Critical couplings of the finite-range well r⁴(1 − r³), from Birman–Schwinger traces

In the continuum in three dimensions, H = −∇² − g v(r) (ħ = 1, mass ½), with v(r) = r⁴(1 − r³) for r < 1 and v = 0 beyond. Bound states with ℓ = 3 appear at couplings g₁ < g₂ < …. Bound the first two from the sums Tₙ = Σⱼ gⱼ⁻ⁿ, then repeat for ℓ = 4 and for ℓ = 5.

Bounds are rounded outwards (lower ones down, upper ones up). Percentages come from the printed numbers.

At zero energy the radial function is r³f, with f″ + 8f′/r = −g v f and f(0) = 1. It joins 1/r⁴ at r = 1 when the Jost function D(g) = f(1) + f′(1)/7 vanishes. In f = Σ(−g)ⁿfₙ, with f₀ = 1, the step from v fₙ to fₙ₊₁ turns r^p into r^(p+2)/((p + 2)(p + 9)). With D = Σ(−g)ⁿdₙ, so that dₙ₊₁ = ∫₀¹ r v fₙ dr/7:

v f₀ = r⁴ − r⁷
f₁ = r⁶/78 − r⁹/144
d₁ = 1/42 − 1/63 = 1/126 ≈ 0.007936508
v f₁ = r¹⁰/78 − 37r¹³/1872 + r¹⁶/144
f₂ = r¹²/17784 − 37r¹⁵/617760 + r¹⁸/64800
d₂ = 1/6552 − 37/196560 + 1/18144 = 23/1179360 ≈ 0.00001950210
d₃ ≈ 2.302950×10⁻⁸, d₄ ≈ 1.591533×10⁻¹¹, d₅ ≈ 7.207726×10⁻¹⁵, d₆ ≈ 2.302461×10⁻¹⁸

Decimals are shown rounded, and later steps use unrounded values. D is the determinant Π(1 − g/gⱼ) of a positive kernel, so T₁ = d₁, T₂ = d₁T₁ − 2d₂, and so on by Newton's identities:

T₂ = 1/15876 − 23/589680 = 11/458640 ≈ 0.00002398395
T₃ = 11/57788640 − 23/148599360 + 21457/310572662400 = 2809/26839612800 ≈ 1.046587×10⁻⁷
T₄ ≈ 8.306249×10⁻¹⁰ − 4.677375×10⁻¹⁰ + 1.827738×10⁻¹⁰ − 6.366133×10⁻¹¹ ≈ 4.819999×10⁻¹⁰
T₅ ≈ 2.246395×10⁻¹², T₆ ≈ 1.050044×10⁻¹⁴

Positivity means Tₙ^(−1/n) < g₁ < Tₙ₋₁/Tₙ. By Bonferroni's inequalities, the first zero of D cut off at order n is a lower bound for odd n and an upper one for even n. A validated node count gives 213.71059 < g₁ < 213.71060, and brackets give each printed bound's relative error, from the middle of that interval.

n | Tₙ^(−1/n) | Tₙ₋₁/Tₙ | zero at order n
1 | 126 (41%) | none | 126 (41%)
2 | 204.1 (4.5%) | 331 (55%) | none
3 | 212.1 (0.75%) | 230 (7.6%) | 202 (5.5%)
4 | 213.42 (0.14%) | 217.2 (1.6%) | 215.2 (0.70%)
5 | 213.649 (0.029%) | 214.57 (0.40%) | 213.616 (0.044%)
6 | 213.697 (0.0064%) | 213.94 (0.11%) | 213.7155 (0.0023%)

Four traces also define a 2×2 Ritz problem, (T₁ − gT₂)(T₃ − gT₄) = (T₂ − gT₃)², or g² − 2167.505g + 420880.6 = 0. Its roots G₁ ≈ 215.63 and G₂ ≈ 1951.9 give g₁ ≤ 215.7, 1.8 times closer than T₃/T₄, and g₂ ≤ 1952. Taking G₂⁻⁴ ≈ 6.89×10⁻¹⁴ out of T₄ raises that trace's bound from 213.4215 to g₁ ≥ 213.4291, which removes 2.6% of its error. Taking G₁⁻² ≈ 0.000021507 out of T₂ gives g₂ ≥ 635, which is 20% below the node count's g₂ ≈ 796.18.

For ℓ = 4, the divisor is (p + 2)(p + 11) and D = f(1) + f′(1)/9:
v f₀ = r⁴ − r⁷
f₁ = r⁶/90 − r⁹/162
d₁ = 1/54 − 1/81 = 1/162 ≈ 0.006172840
v f₁ = r¹⁰/90 − 7r¹³/405 + r¹⁶/162
f₂ = r¹²/22680 − 7r¹⁵/145800 + r¹⁸/78732
d₂ = 1/9720 − 7/54675 + 1/26244 = 17/1312200 ≈ 0.00001295534
d₃ = 5123/374984769600, d₄ ≈ 8.650092×10⁻¹²
T₂ = 1/26244 − 17/656100 = 2/164025 ≈ 0.00001219326
T₃ = 1/13286025 − 17/212576400 + 5123/124994923200 = 907/24998984640 ≈ 3.628147×10⁻⁸
T₄ ≈ 2.239597×10⁻¹⁰ − 1.579679×10⁻¹⁰ + 8.433264×10⁻¹¹ − 3.460037×10⁻¹¹ ≈ 1.157241×10⁻¹⁰
Then g² − 2871.498g + 794898.6 = 0, so 304.90 ≤ g₁ ≤ 310.4 and, from T₂, 742 ≤ g₂ ≤ 2562.

For ℓ = 5, the divisor is (p + 2)(p + 13) and D = f(1) + f′(1)/11:
v f₀ = r⁴ − r⁷
f₁ = r⁶/102 − r⁹/180
d₁ = 1/66 − 1/99 = 1/198 ≈ 0.005050505
v f₁ = r¹⁰/102 − 47r¹³/3060 + r¹⁶/180
f₂ = r¹²/28152 − 47r¹⁵/1193400 + r¹⁸/93960
d₂ = 1/13464 − 47/504900 + 1/35640 = 7/757350 ≈ 9.242754×10⁻⁶
d₃ ≈ 8.796764×10⁻⁹, d₄ ≈ 5.134586×10⁻¹²
T₂ = 1/39204 − 7/378675 = 13/1851300 ≈ 7.022093×10⁻⁶
T₃ = 13/366557400 − 7/149955300 + 15881/601774336800 ≈ 1.517483×10⁻⁸
T₄ ≈ 7.664054×10⁻¹¹ − 6.490348×10⁻¹¹ + 4.442810×10⁻¹¹ − 2.053834×10⁻¹¹ ≈ 3.562682×10⁻¹¹
Then g² − 3687.257g + 1373443 = 0, so 409.3 ≤ g₁ ≤ 420.5 and, from T₂, 856 ≤ g₂ ≤ 3267.

In these two cases node counts give g₁ ≈ 305.71 and 411.16, and g₂ ≈ 961.94 and 1140.8, so g₂/g₁ goes from 3.73 to 3.15 and 2.77. Bargmann's 1/T₁ now falls short of g₁ by 47% and 52%, and T₂^(−1/2) by 6.3% and 8.2%. Since 420.5 < 635, the first ℓ = 5 level binds before the second ℓ = 3 level.